Eight bosons on Haldane's sphere at 2l = 28 with Coulomb repulsion

N = 8 bosons share the 29 orbitals of one Landau level on a sphere, a finite shell with l = 14. That is the value 2l = 4 N − 4 of Laughlin's ν = 1/4 state. With n_m the number of pairs of angular momentum 2l − m (m even), and Haldane's pseudopotentials V_m as coefficients,
H = 0.9157 n₀ + 0.3495 n₂ + 0.2596 n₄ + 0.2183 n₆ + 0.1939 n₈ + 0.1776 n₁₀ + 0.166 n₁₂ + 0.1574 n₁₄ + 0.151 n₁₆ + 0.146 n₁₈ + 0.1423 n₂₀ + 0.1396 n₂₂ + 0.1377 n₂₄ + 0.1365 n₂₆ + 0.136 n₂₈.
These are the rounded values for 1/r (in units of e²/εℓ) in the n = 0 Landau level, with r the chord in magnetic lengths ℓ and radius √14. There is no neutralizing background. Bound the ground-state energy E.

Bounds are rounded outwards (lower ones down, upper ones up), and the certificate's constant down. Gaps come from the printed numbers, and the shares of the excess are rounded to sum to 100%.

The 15 numbers n_m ≥ 0 sum to 28. Spread evenly over the pair states they give 8.430, the mean energy of all 3.0×10⁷ states. The occupations 10000020000000200000002000001 of the L_z orbitals give E ≤ 6.697. An unrestricted condensate (0.5 s) gives E ≤ 7.551. The best vector in 450,096 occupation states (89 s) gives E ≤ 5.457. Gaps to the best upper bound are given as shares of the 2.973 gained below that mean.

Minimizing ⟨H⟩ over mean n_m, under conditions that every state obeys, bounds E from below. The rank-k density multipole has the square G_k = 8 + 2 Σ R_k(m) n_m ≥ 0, where the 6j symbol in R_k(m) = 29(−1)^m{14 14 28−m; 14 14 k} makes it a polynomial in x = (28 − m)(29 − m)/420 − 1: R₁ = x, R₂ = (420 x² + x − 140)/279.
With G₁ alone, the minimum 5.078 has n₈ = 84/13 and n₁₀ = 280/13, where R₁ ≈ 0, −0.186 and G₁ = 0. Dually, with rounded multipliers, every V_m ≥ 0.1939 + 0.0878 R₁, and Σ R_k n_m ≥ −4, so E ≥ 28·0.1939 − 4·0.0878 ≥ 5.078.
With G₁ and G₂ alone, the minimum 5.334 has n₆ ≈ 10.89, n₈ = 468/43 and n₂₈ ≈ 6.23, where R₂ ≈ −0.438, −0.502, 1.000 and G₁ = G₂ = 0. Dually, again with rounded multipliers, every V_m ≥ 0.2108 + 0.1086 R₁ + 0.0338 R₂, so E ≥ 28·0.2108 − 4·0.1424 ≥ 5.332.
With G₁, …, G₃ alone, the minimum 5.399 has n₄ ≈ 1.46, n₆ ≈ 15.79, n₁₆ ≈ 0.667 and n₁₈ ≈ 10.08, where R₃ ≈ −0.451, −0.293, 0.327, 0.107 and G₁ = G₂ = G₃ = 0.
With G₁, …, G₈ alone, the minimum 5.401 has n₄ ≈ 1.82, n₆ ≈ 15.02, n₁₂ ≈ 1.27, n₁₈ ≈ 8.61 and n₂₀ ≈ 1.27, where R₇ ≈ 0.142, −0.303, 0.162, −0.040, 0.334 and G₁ = G₂ = G₃ = G₇ = 0.
Each row gives the bound, and the multipole that its minimum violates most, both from unrounded n_m.
conditions | E ≥ | gap | worst multipole | time
G_k, k ≤ 1 | 5.078 | 13% | G₂ = −18 | <1 ms
G_k, k ≤ 2 | 5.334 | 4.1% | G₇ = −12 | 1 ms
G_k, k ≤ 3 | 5.399 | 2.0% | G₁₂ = −3.5 | 1 ms
G_k, k ≤ 4 | 5.399 | 2.0% | G₁₂ = −3.5 | 2 ms
G_k, k ≤ 5 | 5.399 | 2.0% | G₁₂ = −3.5 | 2 ms
G_k, k ≤ 6 | 5.399 | 2.0% | G₁₂ = −3.5 | 2 ms
G_k, k ≤ 8 | 5.401 | 1.9% | G₁₂ = −2.0 | 3 ms
G_k, k ≤ 10 | 5.401 | 1.9% | G₁₂ = −2.0 | 3 ms
G_k, k ≤ 12 | 5.402 | 1.8% | all ≥ 0 | 4 ms
Onsager's choice, subtracting the potential's own multipole expansion, gives 3.427 (gap 68%).

A rounded certificate for the full linear program subtracts
0.0673 G₁ + 0.0306 G₂ + 0.0099 G₃ + 0.0012 G₇ + 0.0002 G₁₂
from H, leaving the constant −0.87360 and pair energies ≥ 0.22403. So E ≥ 28·0.22403 − 0.87360 ≥ 5.399. The best trial state's excess of 0.058 over that sits, by unrounded values, in G₃ (37%), G₂ (22%), G₇ (16%), n₈ (4%), n₂₄ (4%) and G₁₂ (3%), with the other 14% in smaller terms. The unrounded certificate, which isn't printed, proves the stronger 5.402.

In all, 5.402 ≤ E ≤ 5.457, with the lower bound from the unrounded certificate.

The mean n_m for m ≤ 18 at each optimum, and the structure factor from all the unrounded n_m (uncertified):
m | x | spread evenly | linear program | best trial
0 | 0.93 | 3.67 | 0 | 0.00
2 | 0.67 | 3.41 | 0 | 0.05
4 | 0.43 | 3.15 | 1.85 | 6.34
6 | 0.20 | 2.90 | 14.99 | 5.14
8 | 0 | 2.64 | 0 | 3.17
10 | −0.19 | 2.38 | 0 | 2.11
12 | −0.35 | 2.12 | 0.70 | 1.82
14 | −0.50 | 1.87 | 1.23 | 1.89
16 | −0.63 | 1.61 | 0 | 1.99
18 | −0.74 | 1.35 | 7.14 | 1.91
G_k/8 for k = 1, …, 12, linear program: 0, 0, 0, 0.89, 3.16, 0.54, 0, 0.72, 1.04, 2.36, 0.89, 0.
Best trial: 0.00, 0.05, 0.27, 1.04, 1.74, 1.24, 0.92, 0.74, 0.75, 0.87, 1.02, 1.18.

Adding ⟨H⟩ ≤ 5.457 and extremizing each quantity proves that every ground state has ⟨n₀⟩ ≤ 0.11, ⟨n₂⟩ ≤ 1.47, ⟨G₅⟩ ≤ 26.48 and G₁ ≤ 0.813. As L(L + 1) = 210 G₁, its angular momentum is L ≤ 12, out of a possible 112.